Weighted clusters for the spin-1/2 ring-exchange model on a 1/4-depleted simple cubic lattice, J = (0.2, 1, 0.2, 0.2), K = 1

Spins 1/2 sit on an infinite simple cubic lattice with 1/4 of its sites removed. Its 3D cell has six sites (A, B1, B2, C, D1, D2), and B2(1,0,0) is B2 shifted by (1,0,0) cells. Each cell's twelve bonds form four symmetry classes:
class 1, J₁ = 0.2: B1–B2, B1–B2(1,0,0), B1–B2(0,1,0), B1–B2(1,1,0) (making sheets)
class 2, J₂ = 1: A–C, A–C(−1,0,0), A–C(0,−1,0), A–C(−1,−1,0) (making sheets)
class 3, J₃ = 0.2: B1–D1, B2–D2 (making dimers)
class 4, J₄ = 0.2: A–D1, A–D2(0,0,−1) (making three-site paths)
H = Σ J Sᵢ·Sⱼ + K Σ R counts each bond once, with K = 1 and ħ = 1. Each cell has a term R on the rings A–C(−1,0,0)–A(0,1,0)–C and A–C(0,−1,0)–A(1,0,0)–C. It is the cyclic permutation of the four spins plus its inverse. Bound the ground-state energy per site, e.

Bounds are rounded outwards (lower ones down, upper ones up). Gaps and percentages come from the printed numbers.

Let c₁, c₂, c₃, c₄ be the means of ⟨S·S⟩ over each class and r that of ⟨R⟩ over the rings. Then e = (2/15)c₁ + (2/3)c₂ + (1/15)c₃ + (1/15)c₄ + (1/3)r. One bond has S·S = −3/4, 1/4 at total spin 0, 1, with levels −0.15, 0.05 in classes 1, 3 and 4; −0.75, 0.25 in class 2. R lies between −2 and 2. Term by term, e ≥ −(4/3) × 0.15 − (2/3) × 0.75 − (1/3) × 2 > −1.3667.

Any state bounds e from above. These repeat a unit along the given cell vectors, perhaps with commuting or disjoint gates on top, so that interval arithmetic can evaluate them on the infinite lattice.
optimized unit | repeated by | e ≤
twelve unentangled spins | (1,1,2) (1,0,0) (0,1,0) | −0.2333
one 16-site and one 8-site cluster | (2,0,0) (1,0,1) (0,2,0) | −0.3929
one 16-site and one 8-site cluster joined by four 4-site gates | (2,0,0) (1,0,1) (0,2,0) | −0.4467

For Anderson's cluster bound, spread one cell's total couplings, 0.8 for c₁, 4 for c₂, 0.4 for c₃, 0.4 for c₄ and 2 for r, over the matching terms in a cluster, to make an operator W. Averaged over its symmetry copies, ⟨W⟩ = 6e in the ground state, so e ≥ λ/6 for its lowest eigenvalue λ. The weights can be tuned, and other terms added with weights that cancel over equivalent places, since neither changes that average. These are four of 26 clusters tried with tuned weights, each the best trade-off of bound and simplicity in its size range, except III, picked as a weaker contrast:
I, a class-4 bond with its six neighbours and three further sites: A, D1, C(−1,−1,0), C, C(−1,0,0), C(0,−1,0), B1, D2(0,0,−1), A(−1,0,0), A(0,−1,0), B2
II, a class-4 bond with its six neighbours and five further sites: A, D1, C(−1,−1,0), C, C(−1,0,0), C(0,−1,0), B1, D2(0,0,−1), A(−1,0,0), A(0,−1,0), A(1,0,0), A(0,1,0), B2(1,1,0)
III, an octagon with five of its 17 neighbours: A, C, A(1,0,0), D1(1,0,0), B1(1,0,0), B2(1,0,0), B1, D1, B2(1,1,0), C(0,−1,0), D2(1,0,0), C(1,0,0), C(−1,0,0)
IV, D1 with its two neighbours and 13 further sites: D1, A, B1, D2(0,0,−1), B2, B2(1,0,0), B2(0,1,0), B2(1,1,0), C, C(−1,0,0), C(0,−1,0), C(−1,−1,0), A(1,0,0), A(−1,0,0), A(0,1,0), A(0,−1,0)

The table has certified lower bounds on e, with the number of free weights in brackets. The gap is from a row's best bound to the best trial state's energy, relative to 0.5300, that state's depth below the infinite-temperature energy 1/12.
cluster | sites | bonds by class | equal weights | tuned weights | added pair terms | gap | seconds
I | 11 | 1+8+1+2 | −0.8682 | −0.8595 (5) | −0.8049 (17) | 68% | 0.3
II | 13 | 1+12+1+2 | −0.7026 | −0.6877 (8) | −0.6872 (28) | 45% | 2
III | 13 | 4+6+3+2 | −0.9190 | −0.9175 (4) | −0.8573 (17) | 77% | 2
IV | 16 | 4+12+1+2 | −0.6676 | −0.6527 (2) | −0.6522 (5) | 39% | 22
On IV, tuned weights close 6.7% of the gap from −0.6676 and added pair terms 0.23%. The 11 sites of I beat the 13 of III by 0.0524.

Number the sites of IV from 1 to 16. Each row's terms share its weight evenly.
for | terms | equal weight | mean in a ground state of that W | tuned weight
c₁ | 3–5, 3–6, 3–7, 3–8 | 0.8 | −0.294 | 0.8
c₂ | 2–9, 2–10, 2–11, 2–12 | 4/3 | −0.088 | 3
c₂ | 9–13, 9–15, 10–14, 10–15, 11–13, 11–16, 12–14, 12–16 | 8/3 | −0.192 | 1
c₃ | 1–3 | 0.4 | −0.504 | 0.4
c₄ | 1–2 | 0.2 | −0.057 | 0.2
c₄ | 2–4 | 0.2 | −0.066 | 0.2
r | 2–10–15–9, 2–11–13–9, 14–12–2–10, 16–12–2–11 | 2 | −1.456 | 2
Equal weights let c₂ be −0.192 on 9–13 but −0.088 on the equivalent 2–9. Tuning gives these two terms the weights 0.13 and 0.75, and both means become −0.152 in a mixture of the tuned W's lowest states. For total Sᶻ = 1, 2, 3, 4, 5, W's lowest levels are −3.9163, −3.9163, −3.9163, −3.7724, −3.3101, and no other sector goes below the least of them. With these rounded weights, interval Cholesky factorization proves W ≥ −3.9163, so e ≥ −0.6528. The table's −0.6527 comes from a separate certificate, with the weights tuned to seven decimals.

That optimum still tells apart operators that the lattice makes equivalent. Added terms equalize the set below, the best of up to four tried, using one of the three further free weights.
added terms | mean beforehand | weight
S·S on 2–5, 2–6, 2–7, 2–8 | −0.023 | −0.02
S·S on 5–14, 5–16, 6–13, 6–16, 7–14, 7–15, 8–13, 8–15 | 0.088 | 0.02
The seven earlier weights are now 0.8, 2.98, 1.02, 0.4, 0.25, 0.15, 2. With this rounding, W ≥ −3.9141, so e ≥ −0.6524, a gain of 0.0004. The table's −0.6522 comes from a separate certificate, with all five free weights tuned to seven decimals.

The best lower bound is the table's entry for IV with added pair terms, whose certificate isn't printed. So −0.6522 ≤ e ≤ −0.4467, which is 0.2134 to 0.4189 below the unentangled state's −0.2333.
uncertified mean | optimum of cluster IV | best trial state | difference × coefficient in e
c₁ | −0.2916 | −0.2613 | 0.0040
c₂ | −0.1533 | −0.1735 | −0.0135
c₃ | −0.5090 | −0.4242 | 0.0057
c₄ | −0.0284 | −0.0551 | −0.0018
r | −1.4257 | −0.7928 | 0.2110
The last column adds up to 0.2054, which differs from cluster IV's gap of 0.2055 owing to rounding.

Retuning cluster II, without added terms, at other values of K gives these bounds, beside some of its uncertified means:
K | e ≥ | r
0.25 | −0.3698 | −0.56
0.5 | −0.4546 | −1.20
0.75 | −0.5691 | −1.42
1.25 | −0.8068 | −1.43
1.5 | −0.9261 | −1.43
2 | −1.1651 | −1.43
Used as a trial state at another K, the original ground state has energy e + ((1/3)r)(K − 1), which can't be below that row's bound. Since e ≤ −0.4467, K = 0.25 gives r ≤ (−0.3698 + 0.4467)/(−0.25) ≤ −0.307.